The monomer–dimer gas on a three-dimensional net with coordination 5 and 7

The infinite net has sites A, B, C and D in each cell (r₁,r₂,r₃). The bonds are A–B, A–B(1,0,0), A–B(0,0,−1), A–C, A–C(1,0,0), A–C(0,0,−1), A–C(1,0,−1), B–D, B–D(1,0,0), B–D(0,0,−1), B–D(1,0,−1), C–D(0,1,0) and their translates, where a bare letter means cell 0. Dimers cover bonds, no two sharing a site, with activity z = 1/4. Bound the pressure p = lim (ln Z)/N per site.

Bounds are rounded outwards (lower ones down, upper ones up). Gaps and percentages come from the printed numbers.

By Heilmann–Lieb the matching polynomial's roots are real, with squares x ≤ 4(7 − 1) = 24. So p is the mean of g(x) = ½ ln(1 + (1/4)x), whose derivatives alternate in sign. By Godsil, ⟨xᵏ⟩ counts closed walks of length 2k on the tree of self-avoiding paths.

From A or B, the paths of 1, 2, … steps number 7, 34, 172, 850, 4174, and the closed walks of 2, 4, … steps 7, 7² + 3×6 + 4×4 = 83, 7³ + 2×7×34 + 3×6² + 4×4² + 172 = 1163, then 17741 and 284971.
From C or D, the paths of 1, 2, … steps number 5, 28, 144, 702, 3490, and the closed walks of 2, 4, … steps 5, 5² + 4×6 + 4 = 53, 5³ + 2×5×28 + 4×6² + 4² + 144 = 709, then 10579 and 167981.
With 14 rings of 4 bonds per cell, the mean first departs from that on the tree of all non-reversing paths at k = 4: 14188 − 8×14/4 = 14160.

For k = 0, 1, …, the moments mₖ = ⟨xᵏ⟩ begin 1, 6, 68, 936, 14160, 226476, 3757403, 63974028. The means of (24 − x)xᵏ begin 18, 76, 696, 8304, 113364, 1678021.

A Gauss, Radau or Lobatto rule replaces the spectrum by a few weighted nodes with the same moments up to order K, fixing none, one or both ends of x's range as nodes. The others are the roots of a polynomial that is orthogonal under the weight which vanishes at those ends. The rule integrates a Hermite interpolant of g, whose remainder has one sign, so rules with a node at 0 give lower bounds and the others upper bounds.
K = 1: Lobatto gives (3/4) g(0) + (1/4) g(24), so p ≥ 0.243.
   Gauss gives g(6), so p ≤ 0.459.
K = 2: Radau gives (8/17) g(0) + (9/17) g(34/3), so p ≥ 0.355.
   Radau gives (81/89) g(38/9) + (8/89) g(24) ≈ 0.3279 + 0.0875, so p ≤ 0.416.
K = 3: Lobatto gives (211/522) g(0) + 0.5591 g(174/19) + (31/846) g(24) ≈ 0 + 0.3329 + 0.0357, so p ≥ 0.368.
   Gauss, from the roots of 2x² − 33x + 62, gives 0.6848 g((33 − √593)/4) + 0.3152 g((33 + √593)/4) ≈ 0.148 + 0.240, so p ≤ 0.388.
K = 4: Radau, from the roots of 31x² − 666x + 2712, gives (103/339) g(0) + 0.4880 g(5.459) + 0.2082 g(16.02) ≈ 0 + 0.2100 + 0.1676, so p ≥ 0.3776.
   Radau, from the roots of 211x² − 3018x + 4584, gives 0.62232 g(1.7275) + 0.36233 g(12.576) + (103/6711) g(24) ≈ 0.1117 + 0.2576 + 0.0149, so p ≤ 0.3842.
K = 5: Lobatto, from the roots of 3056x² − 59085x + 207186, gives 0.2747 g(0) + 0.46847 g(4.6019) + 0.250339 g(14.7322) + 0.006503 g(24) ≈ 0 + 0.17935 + 0.19326 + 0.00633, so p ≥ 0.3789.
   Gauss, from the roots of 412x³ − 10926x² + 70275x − 64314, gives 0.50113 g(1.0934) + 0.351937 g(8.37127) + 0.146933 g(17.0548) ≈ 0.06055 + 0.19868 + 0.12202, so p ≤ 0.3813.
K = 6: Radau, from the roots of 128628x³ − 4048397x² + 35630883x − 75828822, gives 0.2234 g(0) + 0.40390 g(3.1315) + 0.26347 g(10.626) + 0.10925 g(17.716) ≈ 0 + 0.11677 + 0.17080 + 0.09241, so p ≥ 0.37998.
   Radau, from the roots of 2048796x³ − 49995415x² + 287423841x − 225589170, gives 0.46428 g(0.92939) + 0.352197 g(7.34658) + 0.18079 g(16.126) + 0.002733 g(24) ≈ 0.048499 + 0.183604 + 0.146053 + 0.002659, so p ≤ 0.38082.

Gaps are relative to the last row's midpoint, p ≈ 0.380, and K = 9 is skipped.
K | p ≥ | p ≤ | gap/p
6 | 0.37998 | 0.38082 | 0.22%
7 | 0.38013 | 0.38045 | 0.084%
8 | 0.38027 | 0.38040 | 0.034%
10 | 0.380315 | 0.380333 | 0.0047%
These rules and 10 exact moments took 1 s. The Mayer series begins 3/4 − 17/16 + 39/16 − 885/128 ≈ −4.789, with growing terms. Over a range of z, K = 8 gives:
z | p ≥ | p ≤
1/16 | 0.143910 | 0.143911
1/8 | 0.241858 | 0.241865
1/4 | 0.38027 | 0.38040
1/2 | 0.5596 | 0.5608
1 | 0.7751 | 0.7809
5/2 | 1.101 | 1.127

The covered share of the sites is ρ = ⟨zx/(1 + zx)⟩. Its derivatives in x alternate too, and the rules without the top node are Padé approximants. These are the first few.
ρ ≤ 6z/(1 + 6z) = 0.6000
ρ ≥ 18z/(3 + 34z) ≥ 0.3913
ρ ≤ (12z + 62z²)/(2 + 33z + 62z²) ≤ 0.4868
ρ ≥ (186z + 1888z²)/(31 + 666z + 2712z²) ≥ 0.4482
ρ ≤ (2472z + 37540z² + 64314z³)/(412 + 10926z + 70275z² + 64314z³) ≤ 0.4648
K = 10 gives 0.45987 ≤ ρ ≤ 0.46004. The Bethe approximation, which ignores rings, gives p ≈ 0.38017, and that lies 0.038% of p below the lower bound.